4-state Potts model on the fluorite lattice, with J₁, J₂ and J₃

The infinite fluorite lattice has sites (0,0,0) of type A and (1,1,−1), (1,1,1) of type B, repeated with periods (2,2,0), (2,0,2) and (0,2,2), with metric R² = x² + y² + z². Each site has one of 4 colours s, and H = Σ J δ(sᵢ, sⱼ), counting each pair once, with couplings labelled by symmetry class.

class | R² | example | pairs per site
1 | 3 | (0,0,0) to (1,1,1), A–B | 8/3
2 | 4 | (−1,1,1) to (1,1,1), B–B | 2
3 | 8 | (−1,−1,1) to (1,1,1), B–B | 4

Bound the ground-state energy per site, E₀, for (J₁, J₂, J₃) = (−10, 9, 4), (−20, −6, 9) and (3, −1, 1).

With spatial averages P = ⟨δ(sᵢ, sⱼ)⟩, the energy per site is E = (8/3)J₁P₁ + 2J₂P₂ + 4J₃P₃. An inequality that holds in every state of a small cluster can be averaged over all the cluster's symmetry images. That makes it a linear constraint on these moments in any configuration, periodic or not. Below, a, b, c, … are the values on a cluster's sites, in order, and brackets give the classes of their pairs. Each step adds a constraint that the last optimum violates, and minimizes E again. The steps were picked from a wider search, with the final certificate known.

For (−10, 9, 4), E = −(80/3)P₁ + 18P₂ + 16P₃. Term by term, E ≥ −80/3 at the moments (P₁, P₂, P₃) = (1, 0, 0).
On the triangle a (0,0,0), b (−1,−1,1), c (1,1,1) [ab, ac in class 1; bc in 3], weights −1, 1, 1 give ⟨Σ N²⟩ = 3 − 4P₁ + 2P₃ ≥ 1, or L₁ = 1 − 2P₁ + P₃ ≥ 0. Here N is the total weight of the sites of one colour, and 4 integers with a given sum have the least Σ N² when as equal as possible. It was −1 at the last optimum; now linear programming gives E ≥ −40/3 at (1/2, 0, 0).
On the tetrahedron a (0,0,0), b (1,−1,1), c (−1,1,1), d (1,1,1) [ab, ac, ad in 1; bd, cd in 2; bc in 3], weights −1, 1, 1, 1 give ⟨Σ N²⟩ = 4 − 6P₁ + 4P₂ + 2P₃ ≥ 1+1, or L₂ = 1 − 3P₁ + 2P₂ + P₃ ≥ 0. It was −1/2; now E ≥ −80/9 at (1/3, 0, 0).
On a (0,0,0), b (−1,−1,1), c (1,−1,1), d (−1,1,1), e (1,1,1) [ab, ac, ad, ae in 1; bc, bd, ce, de in 2; be, cd in 3], weights −1, 1, 1, 1, 1 give ⟨Σ N²⟩ = 5 − 8P₁ + 8P₂ + 4P₃ ≥ 1+1+1, or L₃ = 1 − 4P₁ + 4P₂ + 2P₃ ≥ 0. It was −1/3; now E ≥ −53/6 at (1/2, 1/4, 0).
On the tetrahedron a (1,1,−1), b (0,0,0), c (1,−1,1), d (−1,1,1) [ab, bc, bd in 1; ac, ad, cd in 3], weights 1, −1, 1, 1 give ⟨Σ N²⟩ = 4 − 6P₁ + 6P₃ ≥ 1+1, or L₄ = 1 − 3P₁ + 3P₃ ≥ 0. It was −1/2; now E ≥ −23/3 at (1/2, 1/6, 1/6).
The certificate is E + 23/3 = (5/3)L₂ + (11/3)L₃ + (7/3)L₄, in which no term is negative. From above, a search of periodic cells suggests colour 1 at (1,1,1), (3,3,3); colour 2 at (3,1,1), (1,3,3); otherwise colour 3, with periods (4,0,0), (0,4,0), (0,0,4) (12-site cell). Per cell 16 of 32, 4 of 24 and 8 of 48 pairs are alike, which matches the optimum, so E₀ = −23/3.
Relative to the ordering energy (a uniformly random configuration’s energy minus this one’s), 11/6 + 23/3 = 19/2, the gap went 200%, 60%, 13%, 12%, 0, and dropping one constraint reopens it to 2.9% (L₂), 13% (L₃) or 12% (L₄). For general couplings the multipliers are (−8J₁ − 3J₂ − 12J₃)/3 on L₂, (4J₁ + 3J₂ + 6J₃)/3 on L₃ and (4J₃ − J₂)/3 on L₄. Varying J₃ alone, the proof holds for 9/4 ≤ J₃ ≤ 53/12.

For (−20, −6, 9), E = −(160/3)P₁ − 12P₂ + 36P₃. With L₁ to L₄, E ≥ −320/9 at (2/3, 1, 1/3).
On (1,−1,1), (−1,1,1), (1,1,1) [ac, bc in 2; ab in 3], weights 1, 1, −1 give ⟨Σ N²⟩ = 3 − 4P₂ + 2P₃ ≥ 1, or L₅ = 1 − 2P₂ + P₃ ≥ 0. It was −2/3; now E ≥ −284/9 at (2/3, 2/3, 1/3).
On a (1,1,−1), b (0,0,0), c (1,−1,1), d (−1,1,1), e (1,1,1) [ab, bc, bd, be in 1; ae, ce, de in 2; ac, ad, cd in 3], weights 1, −1, 1, 1, −1 give ⟨Σ N²⟩ = 5 − 4P₁ − 6P₂ + 6P₃ ≥ 1, or L₆ = 2 − 2P₁ − 3P₂ + 3P₃ ≥ 0. It was −1/3; now E ≥ −272/9 at (2/3, 5/9, 1/3).
On the centred tetrahedron a (−1,−1,−1), b (1,1,−1), c (0,0,0), d (1,−1,1), e (−1,1,1) [ac, bc, cd, ce in 1; ab, ad, ae, bd, be, de in 3], weights 1, 1, −2, 1, 1 give ⟨Σ N²⟩ = 8 − 16P₁ + 12P₃ ≥ 1+1, or L₇ = 3 − 8P₁ + 6P₃ ≥ 0. It was −1/3; now E ≥ −30 at (3/4, 2/3, 1/2).
The certificate is E + 30 = 20L₁ + 4L₆ + (2/3)L₇. Take colour 1 at (1,1,1), (1,3,1); otherwise colour 2, with periods (4,0,0), (0,4,0), (0,0,4) (12-site cell). Per cell 24 of 32, 16 of 24 and 24 of 48 pairs are alike, which matches the optimum, so E₀ = −30.
Relative to the ordering energy, −22/3 + 30 = 68/3, the gap went 25%, 6.9%, 0.98%, 0, and dropping one constraint reopens it to 15% (L₁), 4.4% (L₆) or 0.98% (L₇). The simpler choice of colour 1 everywhere has moments (1, 1, 1), so the certificate's nonzero term is L₇ = 1, and it lies (2/3)·1 = 2/3 above the lower bound.

For (3, −1, 1), E = 8P₁ − 2P₂ + 4P₃. With L₁ to L₇, E ≥ −1 at (0, 1/2, 0).
On the tetrahedron a (1,1,−1), b (1,−1,1), c (−1,1,1), d (1,1,1) [ad, bd, cd in 2; ab, ac, bc in 3], weights 1, 1, 1, −1 give ⟨Σ N²⟩ = 4 − 6P₂ + 6P₃ ≥ 1+1, or L₈ = 1 − 3P₂ + 3P₃ ≥ 0. It was −1/2; now E ≥ −2/3 at (0, 1/3, 0).
On the sites of L₇, unit weights give ⟨Σ N²⟩ = 5 + 8P₁ + 12P₃ ≥ 4+1+1+1, or L₉ = −1 + 4P₁ + 6P₃ ≥ 0. It was −1; now E ≥ −1/3 at (0, 1/2, 1/6).
The certificate is E + 1/3 = (2/3)L₈ + (1/3)L₉ + (20/3)P₁. Take colour 1 at (1,1,1), (3,1,1); colour 2 at (1,1,3), (3,1,3); colour 3 at (1,3,1), (3,3,1), (1,3,3), (3,3,3); otherwise colour 4, with periods (4,0,0), (0,4,0), (0,0,4) (12-site cell). Per cell 0 of 32, 12 of 24 and 8 of 48 pairs are alike, which matches the optimum, so E₀ = −1/3.
Relative to the ordering energy, 5/2 + 1/3 = 17/6, the gap went 24%, 12%, 0, and dropping one constraint reopens it to 5.9% (L₈) or 12% (L₉). As P₂ = 1/2 − (1/3)L₈ + (1/6)L₉ − (2/3)P₁, any configuration within ε of E₀ has 1/2 − (1/2)ε ≤ P₂ ≤ 1/2 + (1/2)ε.

The searches whose results were kept took 0.3 s.